Lower bounds from smaller clusters, for a negative biexciton with hole mass 1 and electron mass 8 in a plane

Five point charges move in a continuous plane, with H = Σ pᵢ²/2mᵢ + Σᵢ<ⱼ qᵢqⱼ/rᵢⱼ and ħ = 1. Particles 1 to 5 have charges −1, −1, −1, +1, +1 and masses 8, 8, 8, 1, 1. E is the bottom of the spectrum, at zero total momentum. No exclusion principle is imposed, as if identical particles were bosons or all had different internal states. Labels such as 14 name groups of particles. Bound E by splitting H.

Bounds are rounded outwards (lower ones down, upper ones up). Gaps, and percentages of them, come from the printed numbers.

If H is split into pieces, E is at least the sum of their ground energies. An attraction −g/r with kinetic energy νk²/2, where the momentum k is conjugate to the separation, has the ground energy −2g²/ν. An isolated pair has ν = 1/mᵢ + 1/mⱼ:
attracting pairs | g | ν | energy alone
14, 15, 24, 25, 34, 35 | 1 | 1.125 | −16/9

Drop the repulsions (12, 13, 23, 45) and divide each particle's kinetic energy equally among its attractions. Rounded down, the pairs get ν₁₄ = ν₁₅ = ν₂₄ = ν₂₅ = ν₃₄ = ν₃₅ = 0.3958, so E ≥ −2[6 × 1/0.3958] ≥ −30.319. Tuning the shares was found to gain under 1%.

At zero total momentum p₁ can be eliminated, and any combination Σcₙpₙ with cⱼ − cᵢ = 1 (and c₁ = 0) is conjugate to the separation of i and j. A semidefinite program picks
k₁₄ = 0.331p₂ + 0.331p₃ + p₄ + 0.236p₅, ν₁₄ = 0.57
k₁₅ = 0.331p₂ + 0.331p₃ + 0.236p₄ + p₅, ν₁₅ = 0.57
k₂₄ = −0.331p₂ + 0.669p₄ − 0.095p₅, ν₂₄ = 0.57
k₂₅ = −0.331p₂ − 0.095p₄ + 0.669p₅, ν₂₅ = 0.57
k₃₄ = −0.331p₃ + 0.669p₄ − 0.095p₅, ν₃₄ = 0.57
k₃₅ = −0.331p₃ − 0.095p₄ + 0.669p₅, ν₃₅ = 0.57
To three decimals, Σνk² is 0.25p₂² + 0.25p₃² + 1.122p₄² + 1.122p₅² + 0.25p₂·p₃ + 0.25p₂·p₄ + 0.25p₂·p₅ + 0.25p₃·p₄ + 0.25p₃·p₅ + 0.248p₄·p₅, and twice the kinetic energy is 0.25p₂² + 0.25p₃² + 1.125p₄² + 1.125p₅² + 0.25p₂·p₃ + 0.25p₂·p₄ + 0.25p₂·p₅ + 0.25p₃·p₄ + 0.25p₃·p₅ + 0.25p₄·p₅. Unrounded, the latter minus the former is positive semidefinite. So E ≥ −2[6 × 1/0.57] ≥ −21.053.

A triple can also keep part of a repulsion. Each takes a positive part of the kinetic form, which fixes its three ν (rounded here, with their shares of the isolated values; the rest of each is spent in triples that lack that pair). Its energy is at least inf (hφ)/φ for its Hamiltonian h and any φ > 0 (Barta). Here log φ is a polynomial of 255 terms in compactified distances, and Bernstein expansions verify the infimum. With optimized shares:
145 (and likewise 245, 345): potential −0.25/r₁₄ − 0.25/r₁₅ + (1/3)/r₄₅, with ν₁₄ = 0.1845 (16%), ν₁₅ = 0.1845 (16%), ν₄₅ = 0.0494 (2.5%). Its pair 14 alone would have −0.6775, and the triple is above −0.6858.
124 (and likewise 125, 134, 135, 234, 235): potential −0.375/r₁₄ − 0.375/r₂₄ + 0.5/r₁₂, with ν₁₄ = 0.3313 (29%), ν₂₄ = 0.3313 (29%), ν₁₂ = 0.0103 (4.1%). Its pair 14 alone would have −0.8489, and the triple is above −0.9148.
So E ≥ −3 × 0.6858 − 6 × 0.9148 ≥ −7.547.

From above, 300 correlated Gaussians give E ≤ −4.765, in ball arithmetic. Relative to that energy:
pieces | E ≥ | gap | seconds
pairs, equal shares | −30.319 | 536% | –
pairs, mixed momenta | −21.053 | 342% | 0.02
triples | −7.547 | 58% | 52
Thus −7.547 ≤ E ≤ −4.765, from the row for triples. Triples close 83% of the gap that pairs leave.

The rest is uncertified. The triples' own trial energies add up to −7.496, so up to about 1.8% of their gap comes from bounding them, and the rest from the splitting. With the repulsions dropped, the best triples would give about −19.7. In the Gaussian state the repulsion is 4.47 (12, 13, 23) and 1.76 (45), or 38% of the pairs' gap of 16.288. Each triple's mean in that state exceeds its bound. The last column is the loss, relative to |E|, of the best splitting without that triple and its copies.
triple | mean | excess, over all copies | loss without it
145 (×3) | −0.3245 | 1.0839 | 26%
124 (×6) | −0.6320 | 1.6968 | 191%

The relaxations' optimal ⟨1/r⟩, beside the Gaussian state's:
pairs | coupling | pairs' optimum | triples' optimum | Gaussians
12, 13, 23 | +1 | dropped | 1.3 | 1.49
14, 15, 24, 25, 34, 35 | −1 | 7.02 | 3.3 | 2.63
45 | +1 | dropped | 0.91 | 1.76